Intermediate Hamiltonians for an ion with a frozen exponential core

In the continuum in three dimensions, H = −½∇² + V(r) in atomic units, with V(r) = −2/r − 2(1/r + 3)e^(−6r). Bound the lowest level E with ℓ = 2 and with ℓ = 3, by splitting off a solvable Coulomb Hamiltonian H₀ and projecting the rest on N functions. Errors, in brackets, are relative to the binding energy.

Bounds are rounded outwards (lower ones down, upper ones up), and the Sturmians' κ and Z in the safe direction. Errors come from the printed numbers.

Write H = H₀ + W with W > 0. By Cauchy–Schwarz, W ≥ Σ|i⟩(B⁻¹)ᵢⱼ⟨j| for any N functions, where Bᵢⱼ = ⟨i|1/W|j⟩. Bazley takes H₀'s lowest eigenstates, so the levels are bounded below by those of an N×N matrix, but capped at the first level of H₀ that is left out. Ritz's upper bound uses ⟨i|W|j⟩ in place of B⁻¹. Integrals and eigenvalues are enclosed in interval arithmetic, and errors are measured from the middle of a validated node count's interval. The tables give that matrix's lowest eigenvalue, the cap, and the resulting bounds.

For ℓ = 2, −0.22227888 < E < −0.22227887, and the next level is between −0.125034 and −0.125033. The base potential −4/r leaves W = 2/r + (−2/r − 6)e^(−6r). H₀'s levels begin −8/9, −0.5 and −0.32, and its first two reduced radial functions are r³e^(−4r/3) and (1 − r/3)r³e^(−r). In the first, ⟨1/W⟩ ≈ 1.31291, whose inverse 0.761667 replaces ⟨W⟩ = 55630824/62748517 ≈ 0.886568. For N = 2, with normalized functions, B ≈ [[1.31291, −0.422627], [−0.422627, 2.62521]] and B⁻¹ ≈ [[0.803295, 0.129321], [0.129321, 0.401741]].
N | matrix's lowest | cap | lower | Ritz | lower, next level
1 | −0.1272 | −0.5 | −0.500 (125%) | −0.002 (99%) | −0.500 (300%)
2 | −0.221402 | −0.32 | −0.320 (44%) | −0.2193 (1.3%) | −0.320 (156%)
3 | −0.222522 | −2/9 | −0.22253 (0.11%) | −0.22197 (0.14%) | −0.223 (78%)
4 | −0.222522 | −8/49 | −0.22253 (0.11%) | −0.22197 (0.14%) | −0.164 (31%)
6 | −0.222522 | −8/81 | −0.22253 (0.11%) | −0.22199 (0.13%) | −0.12518 (0.12%)
The cap sets the lower bound on E at N = 1 and 2.

The deeper base −5.9/r, tuned for N = 6, has the levels −3481/1800, −1.0878125 and −0.6962. In its lowest state, ⟨1/W⟩ ≈ 0.456818, whose inverse 2.18906 replaces ⟨W⟩ ≈ 2.54245. For N = 2, with normalized functions, B ≈ [[0.4568181, −0.1467117], [−0.1467117, 0.9128674]] and B⁻¹ ≈ [[2.30819, 0.370962], [0.370962, 1.15507]].
N | matrix's lowest | cap | lower | Ritz | lower, next level
1 | 0.2552 | −1.0878125 | −1.088 (389%) | 0.609 (374%) | −1.088 (770%)
2 | −0.1807 | −0.6962 | −0.697 (214%) | −0.158 (29%) | −0.697 (457%)
3 | −0.22059 | −3481/7200 | −0.484 (118%) | −0.2191 (1.4%) | −0.484 (287%)
4 | −0.2222926 | −3481/9800 | −0.356 (60%) | −0.222236 (0.019%) | −0.356 (185%)
6 | −0.2222997 | −0.214877 | −0.222300 (0.0095%) | −0.222252 (0.012%) | −0.215 (72%)
The cap sets the lower bound on E at N = 1, 2, 3 and 4.

Bound Coulomb states are not complete, but the Sturmians Sₙ, which are r³ e^(−κr) times Laguerre polynomials orthonormal in the weight 1/r, are. With a base −Z/r, they make H₀ + ½κ² diagonal, with entries κ(n + 3) − Z for n = 0, 1, …. Projecting W on Sₙ/r then proves E ≥ −½κ² if that diagonal plus B⁻¹ is positive, and no omitted entry is negative. Any Z ≥ 4 keeps W positive, and Z is taken about as large as the omitted entries allow. The Ritz column uses its own κ, at which −½κ² is its result, with a safety margin of 0.00002%. For N = 1, κ = 1 and Z = 4 give the entries −1 and 0, and B⁻¹ ≈ 1.99830 lifts the first to 1.0. For N = 2, κ = 0.8 and Z = 4 give the entries −1.6, −0.8 and 0. Then B ≈ [[0.500156, 0.000294246], [0.000294246, 0.500564]], and the sum [[0.399377, −0.00117529], [−0.00117529, 1.19775]] has determinant 0.48.
N | κ | Z | lower | Sturmian Ritz | time
1 | 1 | 4 | −0.500 (125%) | −0.2222776 (0.00057%) | 0.1 s
2 | 0.8 | 4 | −0.320 (44%) | −0.2222777 (0.00053%) | 0.2 s
3 | 0.6667548 | 4 | −0.2222810 (0.00096%) | −0.2222778 (0.00048%) | 0.4 s
From below, three Sturmians beat the best result with six bound states.

For ℓ = 3, −0.125000193 < E < −0.125000192, and the next level is between −0.08000017 and −0.08000016. With the base −4/r, H₀'s levels begin −0.5, −0.32 and −2/9, and its first two reduced radial functions are r⁴e^(−r) and (1 − r/5)r⁴e^(−4r/5). In the first, ⟨1/W⟩ ≈ 2.25001, whose inverse 0.444442 replaces ⟨W⟩ = 16383/32768 ≈ 0.499969. For N = 2, with normalized functions, B ≈ [[2.25001, −0.664514], [−0.664514, 3.93751]] and B⁻¹ ≈ [[0.467757, 0.0789410], [0.0789410, 0.267290]].
N | matrix's lowest | cap | lower | Ritz | lower, next level
1 | −0.0556 | −0.32 | −0.320 (156%) | −0.00003 (99.98%) | −0.320 (300%)
2 | −0.12208 | −2/9 | −0.223 (78%) | −0.1196 (4.3%) | −0.223 (179%)
3 | −0.12500359 | −8/49 | −0.164 (31%) | −0.124958 (0.034%) | −0.1633 (104%)
4 | −0.1250104 | −1/8 | −0.125011 (0.0086%) | −0.124985 (0.012%) | −0.1250 (56%)
6 | −0.1250104 | −0.08 | −0.125011 (0.0086%) | −0.124986 (0.011%) | −0.0800086 (0.011%)
The cap sets the lower bound on E at N = 1, 2 and 3.

The deeper base −5/r, tuned for N = 6, has the levels −25/32, −0.5 and −25/72. In its lowest state, ⟨1/W⟩ ≈ 1.200018, whose inverse 0.833321 replaces ⟨W⟩ ≈ 0.937366. For N = 2, with normalized functions, B ≈ [[1.200018, −0.3543969], [−0.3543969, 2.100013]] and B⁻¹ ≈ [[0.877031, 0.148007], [0.148007, 0.501165]].
N | matrix's lowest | cap | lower | Ritz | lower, next level
1 | 0.0521 | −0.5 | −0.500 (300%) | 0.157 (226%) | −0.500 (525%)
2 | −0.1069 | −25/72 | −0.348 (178%) | −0.097 (22%) | −0.348 (335%)
3 | −0.124125 | −25/98 | −0.256 (105%) | −0.1234 (1.3%) | −0.256 (220%)
4 | −0.12499686 | −25/128 | −0.196 (57%) | −0.124986 (0.011%) | −0.196 (145%)
6 | −0.12500165 | −1/8 | −0.1250017 (0.0012%) | −0.1249981 (0.0017%) | −0.1250 (56%)
The cap sets the lower bound on E at N = 1, 2, 3 and 4.

With Sturmians, the entries are κ(n + 4) − Z. For N = 1, κ = 0.8 and Z = 4 give the entries −0.8 and 0, and B⁻¹ ≈ 1.99997 lifts the first to 1.2. For N = 2, κ = 0.667 and Z = 4 give the entries −1.332, −0.665 and 0.002. Then B ≈ [[0.5000026, 5.910203×10⁻⁶], [5.910203×10⁻⁶, 0.5000135]], and the sum [[0.667990, −0.0000236401], [−0.0000236401, 1.33495]] has determinant 0.89.
N | κ | Z | lower | Sturmian Ritz | time
1 | 0.8 | 4 | −0.320 (156%) | −0.125000167 (0.000020%) | 70 ms
2 | 0.667 | 4 | −0.223 (78%) | −0.125000167 (0.000020%) | 0.2 s
3 | 0.572 | 4 | −0.164 (31%) | −0.125000167 (0.000020%) | 0.3 s
From below, these Sturmians don't beat the best result with six bound states.